Coupled CH₃ tops in methyl propyl ether

In methyl propyl ether (SMILES CCCOC), with the dihedrals O–C–C–C near 180° and C–C–O–C near 180°, top 1 is a CH₃ on C and top 2 a CH₃ on O. Let φᵢ be top i's angle from the potential's minimum, right-handed about the bond that points out to it. With pᵢ = −i∂/∂φᵢ, yᵢ = 1 − cos 3φᵢ and sᵢ = sin 3φᵢ, the model on the torus is, in cm⁻¹,

H = 5.92p₁² + 5.86p₂² − 1.2p₁p₂ + 489y₁ + 459y₂ − 2y₁y₂.

The potential was fitted to MP2/def2-TZVP energies of relaxed structures (rms error 3 cm⁻¹), and the kinetic terms come from the moments of inertia; the rounded numbers define H. Each pᵢ is conserved modulo 3. Let E(σ₁,σ₂) be the lowest level with pᵢ ≡ σᵢ, and bound E(0,0), E(1,0), E(0,1), E(1,1) and E(1,−1) well enough to order them. All claims are about this model, not about experiment.

Bounds, including derived ones and the separated tops' levels, are rounded outwards (lower ones down, upper ones up), unless marked ≈. The percentage comes from the printed numbers.

First separate the tops, using −1.2p₁p₂ ≥ −0.6(p₁² + p₂²) and −2y₁y₂ ≥ −(y₁² + y₂²), with y² = 2y − s². Then H ≥ h₁ + h₂, with h₁ = 5.32p₁² + 487y₁ + s₁² and h₂ = 5.26p₂² + 457y₂ + s₂². Plane waves with a bounded tail give their two lowest levels from below: h₁ has 105.079 and 308.581 for σ = 0, and 105.079 and 308.579 for σ = ±1; h₂ has 101.145 and 296.831 for σ = 0, and 101.145 and 296.829 for σ = ±1. The sum of the two tops' lowest levels bounds a sector's lowest level. The smaller sum with one top excited, β, bounds its next level.

sector | separable bound | β
(0,0) | 206.224 | 401.91
(1,0) | 206.224 | 401.91
(0,1) | 206.224 | 401.908
(1,1) | 206.224 | 401.908
(1,−1) | 206.224 | 401.908

Against the upper bound E(0,0) ≤ 217.009269 found below, this is 10.8 too low (5.0% of E(0,0), in 400 ms), whereas the product state closest to the last Ritz vector below gives E(0,0) ≤ 217.29, 0.28 higher. Switching on one coupling at a time (uncertified), −1.2p₁p₂ moves the level by −0.27 and leaves a slack of 11; −2y₁y₂ moves the level by −0.028 and leaves a slack of 0.052.

In waves with pᵢ = σᵢ + 3kᵢ, the diagonal is the kinetic energy plus 946, and the elements for a step in (p₁, p₂) are −243.5 for ±(3, 0), −228.5 for ±(0, 3), −0.5 for ±(3, 3) and −0.5 for ±(3, −3). Keep |kᵢ| ≤ M. The Ritz vector's mean and variance, evaluated exactly, go into Temple's inequality with β. In the table it first beats the separable bound at M = 3, where it is 217.861 − 938.35/(401.91 − 217.861) ≈ 212.76 for E(0,0). Differences between sectors are taken before the levels' bounds are rounded.

M | E(0,0) | E(1,0) − E(0,0) | E(0,1) − E(0,0) | E(1,1) − E(1,−1) | time
1 | [−375, 329] | [−747, 707] | [−746, 707] | [−797, 812] | 10 ms
2 | [175, 231] | [−58, 58] | [−58, 58] | [−63, 64] | 20 ms
3 | [212.7, 217.9] | [−6, 6] | [−6, 6] | [−7, 7] | 30 ms
4 | [216.81, 217.04] | [−0.30, 0.24] | [−0.29, 0.24] | [−0.38, 0.38] | 50 ms
5 | [217.0049, 217.0097] | [−0.008, 0.006] | [−0.007, 0.006] | [−0.010, 0.010] | 80 ms
6 | [217.009217, 217.009272] | [−0.00003, 0.00013] | [0.00002, 0.00017] | [−0.00014, 0.00014] | 100 ms
7 | [217.009267, 217.009269] | [7.15×10⁻⁵, 7.27×10⁻⁵] | [0.00010703, 0.00010801] | [−1.1×10⁻⁶, 1.1×10⁻⁶] | 200 ms
8 | [217.009268, 217.009269] | [7.2289×10⁻⁵, 7.2295×10⁻⁵] | [0.00010762, 0.00010764] | [−5.2×10⁻⁹, 4.7×10⁻⁹] | 200 ms
9 | [217.009268, 217.009269] | [7.2292×10⁻⁵, 7.2293×10⁻⁵] | [0.00010763, 0.00010764] | [−2.77×10⁻¹⁰, −2.45×10⁻¹⁰] | 300 ms
10 | [217.009268, 217.009269] | [7.2292×10⁻⁵, 7.2293×10⁻⁵] | [0.00010763, 0.00010764] | [−2.6102×10⁻¹⁰, −2.6094×10⁻¹⁰] | 400 ms

The sign of E(1,0) − E(0,0) is fixed at M = 7, the sign of E(0,1) − E(0,0) is fixed at M = 6 and the sign of E(1,1) − E(1,−1) is fixed at M = 9. The last row's bounds also put E(0,1) − E(1,0) in [3.5339×10⁻⁵, 3.5340×10⁻⁵] and E(1,1) − E(0,1) in [7.2292×10⁻⁵, 7.2293×10⁻⁵], so the order in methyl propyl ether is E(0,0) < E(1,0) < E(0,1) < E(1,1) < E(1,−1). The splitting E(1,0) − E(0,0) is 2.1672 to 2.1673 MHz. For independent tops the splittings would add; here the mean of E(1,±1) departs from that by an amount in [−2.08×10⁻¹⁰, −2.07×10⁻¹⁰].

Gaps and ratios use the printed bounds unless stated. Intermediate decimals and uncertified values are each rounded from full precision. The conclusions use the row M = 10.